Testing whether energies add for a quadratic-plus-quartic potential on the line

(a) A particle on the line has H = −d²/dx² + V with V = x⁴/4 + x²/4 (ħ²/2m = 1). E₀ is its lowest energy. The ground state has no node, so work among even states. By symmetry all formulas are written for x > 0. Let e₁ and e₂ be the corresponding energies with V replaced by V₁ = x⁴/4 and by V₂ = x²/4. Prove or refute the claim E₀ ≥ e₁ + e₂.
(b) A particle on the line has H = −d²/dx² + V with V = x⁴/4 + x²/4 (ħ²/2m = 1). E₀ is its lowest energy among odd states. Writing ψ = xf(|x|) makes f a radial function in 3 dimensions, with ∇²f = f″ + 2f′/x and weight x². Below, x stands for |x|. Let e₁ and e₂ be the corresponding energies with V replaced by V₁ = x⁴/4 and by V₂ = x²/4. Prove or refute the claim E₀ ≥ e₁ + e₂.

Bounds are rounded outwards (lower ones down, upper ones up). Percentages and bounds on e₁ + e₂ come from the rounded numbers as printed.

(a) Adding the two Hamiltonians counts the kinetic energy twice, so the claim is not automatic. For real W(x), integrating ‖ψ′ + Wψ‖² by parts gives H = A†A + U, with A = d/dx + W and U = V + W′ − W² (W(0) = 0 leaves no boundary term). As A†A ≥ 0, H ≥ inf U, and a number lies under U if the difference can be written with no negative term.

For V₁. With W = bx² + ax, U = (1/4 − b²)x⁴ − 2abx³ − a²x² + 2bx + a, and inf U is largest near a = 0.595 and b = 0.177. For W = x²/5 + 3x/5,
  W′ = 2x/5 + 3/5 and W² = x⁴/25 + 6x³/25 + 9x²/25
  U = 21x⁴/100 − 6x³/25 − 9x²/25 + 2x/5 + 3/5
  U − 369/640 = (x − 5/4)²(21x²/100 + 57x/200 + 19/1600) + (1/80)(x − 5/8)² ≥ 0
so e₁ ≥ 369/640 > 0.57.

For V₂. With W = ax, U = (1/4 − a²)x² + a, and inf U is largest near a = 0.500. For W = x/2,
  W′ = 1/2 and W² = x²/4
  U = 1/2
so e₂ ≥ 1/2 = 0.5.

For V. The state ψ = e^(−ax²/2) has ⟨xⁿ⁺²⟩/⟨xⁿ⟩ = (n + 1)/(2a), and kinetic energy a/2. So ⟨H⟩ = a/2 + 3/(16a²) + 1/(8a), which has a minimum near a = 1.00, and a = 1 gives E₀ ≤ 1/2 + 3/16 + 1/8 = 13/16 < 0.82.

So E₀ ≤ 0.82 < 1.07 ≤ e₁ + e₂, and the claim is false. Numerically (uncertified) e₁ ≈ 0.668, e₂ ≈ 0.500 and E₀ ≈ 0.804, so the sum is off by 45% of the zero-point energy.

(b) For real W(x), integrating ‖f′ + Wf‖² by parts gives H = A†A + U, with A = d/dx + W and U = V + div W − W², where div W = W′ + 2W/x (it is enough to treat f that vanish near x = 0).

For V₁. With W = ax, U = x⁴/4 − a²x² + 3a, and inf U is largest near a = 0.909. For W = x,
  div W = 3 and W² = x²
  U = x⁴/4 − x² + 3
  U − 2 = x⁴/4 − x² + 1 = (1/4)(x² − 2)² ≥ 0
so e₁ ≥ 2.

For V₂. With W = ax, U = (1/4 − a²)x² + 3a, and inf U is largest near a = 0.500. For W = x/2,
  div W = 3/2 and W² = x²/4
  U = 3/2
so e₂ ≥ 3/2 = 1.5.

For V. The state f = e^(−ax²/2) has ⟨xⁿ⁺²⟩/⟨xⁿ⟩ = (n + 3)/(2a), and kinetic energy 3a/2. So ⟨H⟩ = 3a/2 + 15/(16a²) + 3/(8a), which has a minimum near a = 1.15, and a = 5/4 gives E₀ ≤ 15/8 + 3/5 + 3/10 = 111/40 < 2.78.

So E₀ ≤ 2.78 < 3.50 ≤ e₁ + e₂, and the claim is false. Numerically (uncertified) e₁ ≈ 2.394, e₂ ≈ 1.500 and E₀ ≈ 2.738, so the sum is off by 42% of the height above the bottom of the well.